When does the finite-range well (1 − √r)² first bind in the s wave? Pointwise and averaged bounds

Take H = −∇² − g v(r) (ħ = 1, mass ½) in the continuum in three dimensions, with v(r) = (1 − √r)² for r < 1 and v = 0 beyond. Bound states with ℓ = 0 appear at g = g₁, g₂, …. Write the radial function at zero energy as f, and bound g₁ by iterating from f₀ = 1. Compare the start 1 − r/2, and the case of ℓ = 1.

Bounds are rounded outwards (lower ones down, upper ones up), and Temple's parameter ρ is rounded down. Errors and gaps come from the printed numbers.

Let h = Gf be the bounded solution of −h″ − 2h′/r = v f on r ≤ 1 with h′(1) = −h(1), which joins on to the radial function 1/r outside. G has a positive kernel and eigenvalues 1/gⱼ, so g₁ lies between the extremes of f/Gf for any positive f (Collatz–Wielandt). Put fₙ₊₁ = Gfₙ.

v f₀ = 1 − 2√r + r
f₁ = 1/30 − r²/6 + 8r^(5/2)/35 − r³/12
f₀/f₁ has its minimum 1/(1/30) = 30 at r = 0, and has its maximum 1/(1/84) = 84 at r = 1.
v f₁ = 1/30 − √r/15 + r/30 − r²/6 + 59r^(5/2)/105 − 99r³/140 + 83r^(7/2)/210 − r⁴/12
f₂ = 89/103950 − r²/180 + 4r^(5/2)/525 − r³/360 + r⁴/120 − 236r^(9/2)/10395 + 33r⁵/1400 − 166r^(11/2)/15015 + r⁶/504
f₁/f₂ has its minimum (1/30)/(89/103950) = 3465/89 ≈ 38.933 at r = 0, and has its maximum (1/84)/(7/25740) = 2145/49 ≈ 43.776 at r = 1. Then f₃ and f₄ are found in the same way, but not written out.

G is symmetric, so aᵢ₊ⱼ = ∫₀¹ r² v fᵢ fⱼ dr depends only on i + j, and each aₖ/aₖ₊₁ is a Rayleigh quotient above g₁.
a₀ = 1/3 − 4/7 + 1/4 = 1/84 ≈ 0.01190476
a₁ = 1/90 − 2/105 + 1/120 − 1/30 + 118/1155 − 33/280 + 83/1365 − 1/84 = 7/25740 ≈ 0.0002719503, a₀/a₁ = 2145/49 ≈ 43.77551
a₂ ≈ 6.5045102×10⁻⁶, a₁/a₂ = 39884040/953947 ≈ 41.80949
a₃ ≈ 1.5655993×10⁻⁷, a₂/a₃ ≈ 41.54646
a₄ ≈ 3.7720675×10⁻⁹, a₃/a₄ ≈ 41.50507

Temple's inequality needs a number ρ ≤ g₂. Here Tr G = ∫₀¹ r v dr = 1/30 ≈ 0.033333, so g₁ ≤ a₁/a₂ ≤ 41.81 gives g₂ ≥ 1/(1/30 − 1/41.81) ≥ 106. With ρ = 106, g₁ ≥ (ρaₖ₊₁ − aₖ)/(ρaₖ₊₂ − aₖ₊₁) if the numerator is positive, and k = 0 gives about 0.0169220/0.000417528. The row for fₙ gives the extremes of fₙ₋₁/fₙ, and then Temple's lower and Rayleigh's upper bound from the unrounded moments up to a₂ₙ, each pair with its relative gap.

iterate | least ratio | greatest | gap/g₁ | Temple | Rayleigh | gap/g₁
f₁ | 30.0 | 84.0 | 130% | 40.52 | 41.81 | 3.1%
f₂ | 38.9 | 43.8 | 12% | 41.478 | 41.5051 | 0.065%
f₃ | 40.99 | 41.81 | 2.0% | 41.49635 | 41.49710 | 0.0018%
f₄ | 41.407 | 41.547 | 0.34% | 41.496845 | 41.4968663 | 0.000051%

A validated node count gives 41.49685953 < g₁ < 41.49685955, and g₂ ≈ 244.9. Measured from the middle of that interval, the last step divided the least ratio's error by 5.6 and Rayleigh's by 36. Knowing g₂ ≥ 244 would raise Temple's bound at f₂ to 41.49658, and cut its error from 0.045% to 0.00067%.

Starting instead from f₀ = 1 − r/2:
v f₀ = 1 − 2√r + r/2 + r^(3/2) − r²/2
f₁ = 23/840 − r²/6 + 8r^(5/2)/35 − r³/24 − 4r^(7/2)/63 + r⁴/40
f₀/f₁ has an interior minimum just above 35.9 at r ≈ 0.072, and has its maximum (1/2)/(23/2520) = 1260/23 ≈ 54.783 at r = 1.
v f₁ = 23/840 − 23√r/420 + 23r/840 − r²/6 + 59r^(5/2)/105 − 559r³/840 + 313r^(7/2)/1260 + 139r⁴/1260 − 143r^(9/2)/1260 + r⁵/40
f₂ = 3/4400 − 23r²/5040 + 23r^(5/2)/3675 − 23r³/10080 + r⁴/120 − 236r^(9/2)/10395 + 559r⁵/25200 − 313r^(11/2)/45045 − 139r⁶/52920 + 11r^(13/2)/4725 − r⁷/2240
f₁/f₂ has its minimum (23/840)/(3/4400) = 2530/63 ≈ 40.159 at r = 0, and has its maximum (23/2520)/(64819/302702400) = 2762760/64819 ≈ 42.623 at r = 1.
a₀ = 1/3 − 4/7 + 4/9 − 3/20 − 1/11 + 1/24 = 197/27720 ≈ 0.007106782
a₁ = 869471/5145940800 ≈ 0.0001689625, a₀/a₁ = 36571080/869471 ≈ 42.06130
a₂ ≈ 4.063539×10⁻⁶, a₁/a₂ ≈ 41.58013
So a₁/a₂ gives g₁ ≤ 41.581, an error of 0.20% instead of 0.75%, and f₁/f₂ lies between 40.1 and 42.7, a gap of 6.3% instead of 12%.

For ℓ = 1, the radial function is r f, −h″ − 4h′/r = v f with h′(1) = −3h(1), and aᵢ₊ⱼ = ∫₀¹ r⁴ v fᵢ fⱼ dr. From f₀ = 1:
v f₀ = 1 − 2√r + r
f₁ = 1/90 − r²/10 + 8r^(5/2)/55 − r³/18
f₀/f₁ has its minimum 1/(1/90) = 90 at r = 0, and has its maximum 1/(1/990) = 990 at r = 1.
v f₁ = 1/90 − √r/45 + r/90 − r²/10 + 19r^(5/2)/55 − 221r³/495 + 127r^(7/2)/495 − r⁴/18
f₂ = 17/217800 − r²/900 + 4r^(5/2)/2475 − r³/1620 + r⁴/280 − 76r^(9/2)/7425 + 221r⁵/19800 − 508r^(11/2)/92565 + r⁶/972
f₁/f₂ has its minimum (1/90)/(17/217800) = 2420/17 ≈ 142.35 at r = 0, and has its maximum (1/990)/(251/63617400) = 64260/251 ≈ 256.02 at r = 1.
a₀ = 1/5 − 4/11 + 1/6 = 1/330 ≈ 0.003030303
a₁ = 1/450 − 2/495 + 1/540 − 1/70 + 38/825 − 221/3960 + 254/8415 − 1/162 = 251/21205800 ≈ 0.00001183638, a₀/a₁ = 64260/251 ≈ 256.0159
a₂ ≈ 5.665993×10⁻⁸, a₁/a₂ = 238898286/1143589 ≈ 208.9022
a₃ ≈ 2.867315×10⁻¹⁰, a₂/a₃ ≈ 197.6062
a₄ ≈ 1.477434×10⁻¹², a₃/a₄ ≈ 194.0740
Tr G² = 8/245025 ≈ 0.000032650 and g₁ ≤ a₁/a₂ ≤ 209 allow ρ = 320. Temple's quotient at f₂ is about (3.50942×10⁻⁸)/(1.86047×10⁻¹⁰), so the moments give 188.6 ≤ g₁ ≤ 194.1, while f₁/f₂ lies between 142 and 257. These gaps are 2.9% and 60% of the node count's g₁ ≈ 192.2.